Lowest subband of a wire of L-shaped section with 250 meV barriers

In this cross-section the outer rectangles reach to infinity. The inner columns are 4 and 5 nm wide, and the inner rows, from the top, 6 and 4 nm high.

  1    2    3    4
  5   [6]   7    8
  9  [10] [11]  12
 13   14   15   16

Brackets mark the well material, with V = 0 and effective mass m = 0.067. Elsewhere V = 250 meV and m = 0.092. Bound the lowest level E of −∇·c∇ + V in the plane, where c = (38.1/m) meV·nm². Then bound the probabilities of some well-occupied rectangles.

Bounds, including those on probabilities, are rounded outwards (lower ones down, upper ones up). Gaps and the probabilities' ranges come from the printed bounds.

In meV and nm, c = 568.7 in the well and 414.1 outside. Motion along any one column or row costs at least that line's one-dimensional lowest level ε.

line | well widths | ε ≥
column 1, 5, 9, 13 | no well | 250
column 2, 6, 10, 14 | 10 nm | 30.5
column 3, 7, 11, 15 | 4 nm | 96.2
column 4, 8, 12, 16 | no well | 250
row 1, 2, 3, 4 | no well | 250
row 5, 6, 7, 8 | 4 nm | 96.2
row 9, 10, 11, 12 | 9 nm | 35.5
row 13, 14, 15, 16 | no well | 250

With ε as the potential along the other axis, and the smaller c throughout, the adiabatic bound is E ≥ 88.6 by columns and 90.6 by rows. Hard walls around a 4×10 nm rectangle give E ≤ 568.7×29π²/400 ≤ 407.0, too high to show binding.

Hersch's method gives each shared border its own number p, and adds p∫ψ² over that border to the energy on one side and −p∫ψ² on the other, which changes nothing in total. Each rectangle then separates into intervals with these Robin coefficients at their ends (c∂ψ/∂n + pψ = 0), and E is at least the lowest rectangle's level. The table gives each interval's two coefficients and its ground state, with rounded constants and coordinates measured within the rectangle, and adds up the exact levels, each rounded down.

rectangle | x ends: ground state | y ends: ground state | level ≥
1 | (open, −156): exp(0.377x) | (−192, open): exp(−0.464y) | 250 − 58.8 − 89.1 = 102.1
2 | (156, 206): cos(0.408x − 0.75) | (−300, open): exp(−0.724y) | 250 + 68.7 − 217.4 = 101.3
3 | (−206, 196): cosh(0.498(5−x) + 1.8) | (−136, open): exp(−0.328y) | 250 − 102.6 − 44.7 = 102.7
4 | (−196, open): exp(−0.473x) | (−152, open): exp(−0.367y) | 250 − 92.8 − 55.8 = 101.4
5 | (open, −262): exp(0.633x) | (6, 192): sin(0.204(6−y) + 0.42) | 250 − 165.8 + 17.3 = 101.5
6 | (262, 184): cos(0.390x − 0.87) | (−28, 300): sin(0.163(6−y) + 0.30) | 86.5 + 15.1 = 101.6
7 | (−184, 152): cosh(0.445(5−x) + 1.2) | (−164, 136): cosh(0.397(6−y) + 1.2) | 250 − 82.2 − 65.2 = 102.6
8 | (−152, open): exp(−0.367x) | (−194, 152): cosh(0.469(6−y) + 1.1) | 250 − 55.8 − 91.1 = 103.1
9 | (open, −268): exp(0.647x) | (176, −6): sin(0.247y + 0.53) | 250 − 173.5 + 25.1 = 101.6
10 | (268, 36): sin(0.302x + 0.57) | (270, 28): sin(0.295y + 0.56) | 51.8 + 49.5 = 101.3
11 | (−36, 298): sin(0.180(5−x) + 0.33) | (264, 164): cos(0.382y − 0.88) | 18.4 + 83.0 = 101.4
12 | (−298, open): exp(−0.720x) | (160, 194): cos(0.405y − 0.76) | 250 − 214.5 + 67.9 = 103.4
13 | (open, −174): exp(0.420x) | (open, −176): exp(0.425y) | 250 − 73.2 − 74.8 = 102.0
14 | (174, 2): sin(0.259x + 0.55) | (open, −270): exp(0.652y) | 250 + 27.8 − 176.1 = 101.7
15 | (−2, 188): sin(0.220(5−x) + 0.45) | (open, −264): exp(0.637y) | 250 + 19.9 − 168.3 = 101.6
16 | (−188, open): exp(−0.454x) | (open, −160): exp(0.386y) | 250 − 85.4 − 61.9 = 102.7

Hence E ≥ 101.3, set by rectangles 2 and 10. Subdividing tightens this. Each row below uses the optimal p on its grid for the lower bound, and Rayleigh–Ritz with piecewise biquadratic functions for the upper one. Those end in exponential tails.

parts per inner side | per open side | numbers p | lower | upper | gap/upper | time
1 | 1 | 24 | 101.6 | 104.3 | 2.6% | 7 ms
2 | 2 | 112 | 102.73 | 103.62 | 0.86% | 20 ms
4 | 4 | 480 | 103.23 | 103.49 | 0.25% | 50 ms
8 | 8 | 1984 | 103.389 | 103.450 | 0.059% | 0.2 s
16 | 17 | 8580 | 103.431 | 103.446 | 0.015% | 1.2 s

Against 103.446, the adiabatic 90.6 is 12% too low, Hersch's 101.3 is 2.1% too low, and the hard-wall value is 3.93 times as high.

Add a potential ±v where the ground state has probability P. As a trial state it gives E(±v) ≤ E ± vP, so with E ≤ 103.446, Hersch's lower bounds on E(+v) and E(−v) confine P.

place | v | E(+v) ≥ | E(−v) ≥ | proved range of P | best trial state
10 | 5 | 104.862 | 101.875 | 28.3% to 31.5% | 29.9%
6 | 5 | 104.785 | 101.914 | 26.7% to 30.7% | 28.7%
11 | 5 | 104.515 | 102.201 | 21.3% to 24.9% | 23.1%
7 | 5 | 103.724 | 103.047 | 5.5% to 8.0% | 6.8%
the barrier | 5 | 104.296 | 102.466 | 17.0% to 19.6% | 18.3%